Closed-walk bounds for the Γ-matrix Kitaev model on a four-coordinated hexagonal net, K = (1, 1)

Spins 3/2, each with five anticommuting Hermitian matrices Γ that square to 1, sit on an infinite four-coordinated hexagonal net. Its 3D cell has six sites (A1 to A6), and A3(0,0,−1) is A3 shifted by (0,0,−1) cells. Each cell's twelve bonds form two symmetry classes:
class 1, K₁ = 1: A1–A3, A1–A3(0,0,−1), A2–A4, A2–A4(0,0,1), A5–A6, A5–A6(0,0,−1) (making chains)
class 2, K₂ = 1: A1–A2, A1–A6(0,1,−1), A2–A5(−1,0,1), A3–A4(1,1,1), A3–A5, A4–A6 (making chains)
A site uses a different Γ for each of its bonds in H = Σ K ΓᵢΓⱼ. Bound the ground-state energy per site, e, without assuming a flux sector.

Bounds are rounded outwards (lower ones down, upper ones up), and any percentage after “over” down. Gaps come from the printed bounds.

Kitaev's mapping turns H into free Majorana fermions with conserved bond signs uᵢⱼ = −uⱼᵢ = ±1. For the best signs, e = −⟨|ε|⟩/2, averaged over the eigenvalues ε of Mᵢⱼ = iKuᵢⱼ. Row sums show |ε| ≤ 4. The moments μₙ = ⟨εⁿ⟩ count closed walks, and odd loops cancel against their reverses. Let w₁, w₂, w₃, w₄ be the mean product of iu around these loops, from −1 (π flux) to 1:
w₁: A1–A2–A4(0,0,1)–A2(0,0,1)–A1(0,0,1)–A3, six hexagons a cell
w₂: A1–A2–A4–A6–A5–A3, two hexagons a cell
w₃: A1–A2–A4–A6–A5–A6(0,0,−1)–A5(0,0,−1)–A3(0,0,−1), twelve octagons a cell
w₄: A1–A2–A4(0,0,1)–A2(0,0,1)–A1(0,0,1)–A6(0,1,0)–A5(0,1,0)–A6(0,1,−1), six octagons a cell
With ΣK² = 4 at A1,
  μ₂ = 4
  μ₄ = 28
  μ₆ = 232 + 12w₁ + 4w₂
  μ₈ = 2092 + 288w₁ + 96w₂ + 32w₃ + 16w₄
  μ₁₀ = 19864 + 4860w₁ + 1620w₂ + 960w₃ + 480w₄ + 280v
where −1 ≤ v ≤ 1 averages the 84 further loops a cell that 10 steps can trace.

Cauchy–Schwarz gives e ≥ −√μ₂/2 ≥ −1.0000. An even polynomial that touches t = |ε| from above at 3/2 and 3 uses more:
  8019 + 6075t² − 432t⁴ + 16t⁶ − 13122t = (2t − 3)²(t − 3)²(99 + 36t + 4t²) ≥ 0.
Averaging gives 13122⟨|ε|⟩ ≤ 23935 + 192w₁ + 64w₂, which is at most 24191, at w₁ = 1 and w₂ = 1. So e ≥ −24191/26244 > −0.9218.

For a trial sector, take u = 1 along each bond as listed, but −1 on A1–A3(0,0,−1), A2–A4, A5–A6(0,0,−1) and A4–A6, repeated in every cell. Then w₁ = 1, w₂ = 0, w₃ = 0 and w₄ = 1, and this sector has μ₄ = 28 and μ₆ = 244. Hölder's inequality gives e ≤ −√(μ₂³/μ₄)/2 ≤ −0.7559, and polynomials under |ε| of degree 8, 12 and 32 give −0.8368, −0.8633 and −0.8875. An uncertified band sum is −0.8906.

Any even polynomial above |ε| on [0, 4] bounds e from below once every loop is given its worst flux. A linear program picks one of each degree, and Sturm's theorem checks it. An entry keeps the bound of an earlier polynomial, of the same or a lower degree, where that is higher. The last two columns describe the uncertified optimum, and like the gap they use the loop relations.
degree | loop types | e ≥ | with loop relations | relative gap to −0.8875 | touches at t | w₁, w₂, w₃, w₄
2 | 0 | −1.0000 | −1.0000 | 13% | 2.0 | –
4 | 0 | −0.9533 | −0.9533 | 7.4% | 1.7, 4.0 | –
6 | 2 | −0.9206 | −0.9206 | 3.7% | 1.4, 3.1 | 1, 1
8 | 4 | −0.9163 | −0.9110 | 2.6% | 1.2, 2.8, 4.0 | 1, 1, 1, 1
10 | 14 | −0.9128 | −0.9020 | 1.6% | 1.0, 2.4, 3.5 | 1, 1, 1, 1
12 | 73 | −0.9128 | −0.8989 | 1.3% | 0.9, 2.2, 3.4, 4.0 | 1, 1, 1, 1
14 | 368 | −0.9128 | −0.8975 | 1.1% | 0.9, 2.2, 3.1, 3.6 | 0.5, 0.25, −0.25, 0
Two loops of type 1 merge into one of type 4, whose sign is their product. That relation requires 2w₁ − w₄ ≤ 1. Without the relations, the optimum at degree 8 has w₁ = 1 and w₄ = −1, which makes the left side 3.

The best lower bound is the table's entry for degree 14 with loop relations, from a separate polynomial that isn't printed. So −0.8975 ≤ e ≤ −0.8875. At degree 14 with the loop relations, w₁ ≤ −0.47 would force e ≥ −0.8872, so over 26% of those hexagons have zero flux. The 0.01 between the bounds is too wide for this energy argument to fix the sign of w₁, w₂ or w₃. Only w₁, w₂ and w₃ were tested in this way.